An acceptor in a cubic valence band under uniaxial strain

The Luttinger parameters are γ₁ = 1, γ₂ = 0.1 and γ₃ = 0.2. With spin-3/2 matrices J, in effective atomic units, H = 0.625p² − 0.1Σ_a p_a²J_a² − 0.2Σ_(a<b) p_ap_b(J_aJ_b + J_bJ_a) + 0.25J_z² − 1/r. Enclose E, the lowest level with F_z = L_z + J_z ≡ 1/2 mod 4 and even parity, in the 3D continuum.

Bounds, including intermediate ones, are rounded outwards (lower ones down, upper ones up). Gaps and percentages come from the printed numbers.

The bands' inverse masses are 0.8 and 1.2 along [001], and 0.6 and 1.4 along [111]. At p = 0 the states J_z = 3/2, 1/2, −1/2, −3/2 have energies 0.5625, 0.0625, 0.0625 and 0.5625, so the lowest edge is E₀ = 0.0625. The kinetic energy is ½p·Gp for a 12×12 matrix G, whose symmetric choice has eigenvalues 0.3394 (×4), 1.061 (×4), 1.4 (×2) and 1.8 (×2). The momenta commute, so −0.03iε_abc J_c + 0.13iε_abc J_c³ can be added to G_ab for free, which makes them 0.5957 (×4), 0.6080 (×4), 1.20125 (×2) and 2.39125 (×2).

The kinetic energy is at least 0.2975p², and the sector's lowest Coulomb level has n = 1, so E ≥ −1/(2·0.595·1²) + 0.0625 ≥ −0.7779. From above, the trial function e^(−λr) with nℓ, m, spin = 1s, 0, 1/2 has ⟨H⟩ = 0.5λ² − λ + 0.0625, and λ = 1 gives E ≤ −0.4375.

To prove E ≥ ε, show that H − ε has no negative eigenvalue. For a share t of the kinetic energy, write H − ε = [t(p² + λ²)/2 − 1/r] + W. The bracket is diagonal in the Sturmians, which are Coulomb functions with the common exponent λ and ⟨1/r⟩ = 1. Its entries are tλn − 1, with n = radial nodes + ℓ + 1, so only the first few are negative. W is a sum of squares ‖Xψ‖². Projecting each Xψ on a few Sturmians can only lower it, and leaves a finite matrix (Bazley–Fox).

Take t = 0.59, λ = 1.45 and ε = −0.5578, so that W = ½p·(G − 0.59)p + diag(0.5000625, 0.0000625, 0.0000625, 0.5000625). Drop the last term, which is positive. Let c₁ to c₈ be ψ's coefficients on (nℓ, m, spin) = (1s, 0, 1/2), (2s, 0, 1/2), (3s, 0, 1/2), (3d, 2, −3/2), (3d, 1, −1/2), (3d, 0, 1/2), (3d, −1, 3/2), (3d, −2, −3/2). The bracket is nonnegative on all others, and on these it gives
  −0.1445c₁² + 0.711c₂² + 1.5665c₃² + 1.5665c₄² + 1.5665c₅² + 1.5665c₆² + 1.5665c₇² + 1.5665c₈².
Projected on n ≤ 2, the term in p·(G − t)p adds
  0.2229(c₁ − (√3/3)c₃ + (20√3/41)c₄ − (20√6/123)c₆ + (80√3/123)c₇ − (20√3/123)c₈)²
  + 0.4961(c₄ − 0.7562c₅ + 0.4613c₆ − 0.4278c₇ + 0.1069c₈)²
  + 0.05025(c₅ − 1.769c₆ + 0.5550c₇ + 0.7984c₈)²
  + 0.07155(c₆ − 0.09998c₇ − 0.4160c₈)²
  + 0.01385(c₇ − 0.1811c₈)²
  + 0.01606(c₈)².
The sum has the diagonal 0.0784, 0.711, 1.64, 2.22, 1.90, 1.94, 1.97, 1.65. Eliminating c₈ down to c₁ gives the pivots 1.65, 1.97, 1.90, 1.85, 2.14, 1.62, 0.711, 0.020. With no negative pivots, E ≥ −0.5578.

Now every square is projected on n ≤ N + 1 and ℓ ≤ max ℓ + 1. The upper bound is Rayleigh–Ritz's on n ≤ N, with its own λ, and both are checked in interval arithmetic.
N | max ℓ | functions | λ | t | lower | upper | gap/binding | seconds, given λ
1 | 0 | 1 | 1.4 | 0.59 | −0.539 | −0.437 | 0.19 | 0.1
2 | 1 | 2 | 1.4 | 0.57 | −0.506 | −0.437 | 0.13 | 0.2
3 | 2 | 8 | 1.4 | 0.56 | −0.492 | −0.4731 | 0.035 | 0.1
5 | 4 | 29 | 1.4 | 0.55 | −0.4837 | −0.47883 | 0.0090 | 0.1
7 | 5 | 59 | 1.4 | 0.55 | −0.4814 | −0.47928 | 0.0039 | 0.1
10 | 6 | 156 | 1.4 | 0.55 | −0.48024 | −0.47943 | 0.0015 | 0.3
14 | 7 | 268 | 1.4 | 0.55 | −0.47979 | −0.47946 | 6.1e-4 | 0.5
20 | 8 | 640 | 1.4 | 0.55 | −0.47960 | −0.47946 | 2.6e-4 | 2
The binding energy obeys 0.54196 ≤ E₀ − E ≤ 0.54210, and relative gaps use its lower end. The earlier lower bounds fall short of the best upper one by 55% (G's least eigenvalue) and 14% (the worked projection).

Keeping only the lowest angular momenta, at N = 14 and the same λ, with t searched afresh:
max ℓ | its weight in ψ at N = 20 (uncertified) | lower | upper
0 | 0.9759 | −0.504 | −0.437
2 | 0.0239 | −0.47989 | −0.47915
4 | 1.3e-4 | −0.47980 | −0.47944

The best Ritz function's moments (uncertified), with the first trial's in brackets, are ⟨1/r⟩ ≈ 1.10 (1.00), ⟨r⟩ ≈ 1.38 (1.50), ⟨p²⟩ ≈ 1.30 (1.00), ⟨J_z⟩ ≈ 0.496 (0.500) and ⟨J_z²⟩ ≈ 0.291 (0.250).

Other levels, bounded the same way:
sector | level | lower | upper | level − E ≥ | ≤
F_z ≡ 3/2 mod 4, even | 1 | −0.0522 | −0.0501 | 0.4272 | 0.4295
F_z ≡ 3/2 mod 4, odd | 1 | −0.07483 | −0.07481 | 0.40463 | 0.40479
F_z ≡ 1/2 mod 4, odd | 1 | −0.07495 | −0.07493 | 0.40451 | 0.40467

Varying the coefficient of J_z²:
coefficient of J_z² | E₀ | binding at least | at most
0 | 0 | 0.55711 | 0.55734
0.125 | 0.03125 | 0.54805 | 0.54829
0.25 | 0.0625 | 0.54196 | 0.54210
0.5 | 0.125 | 0.53412 | 0.53436
1 | 0.25 | 0.52576 | 0.52600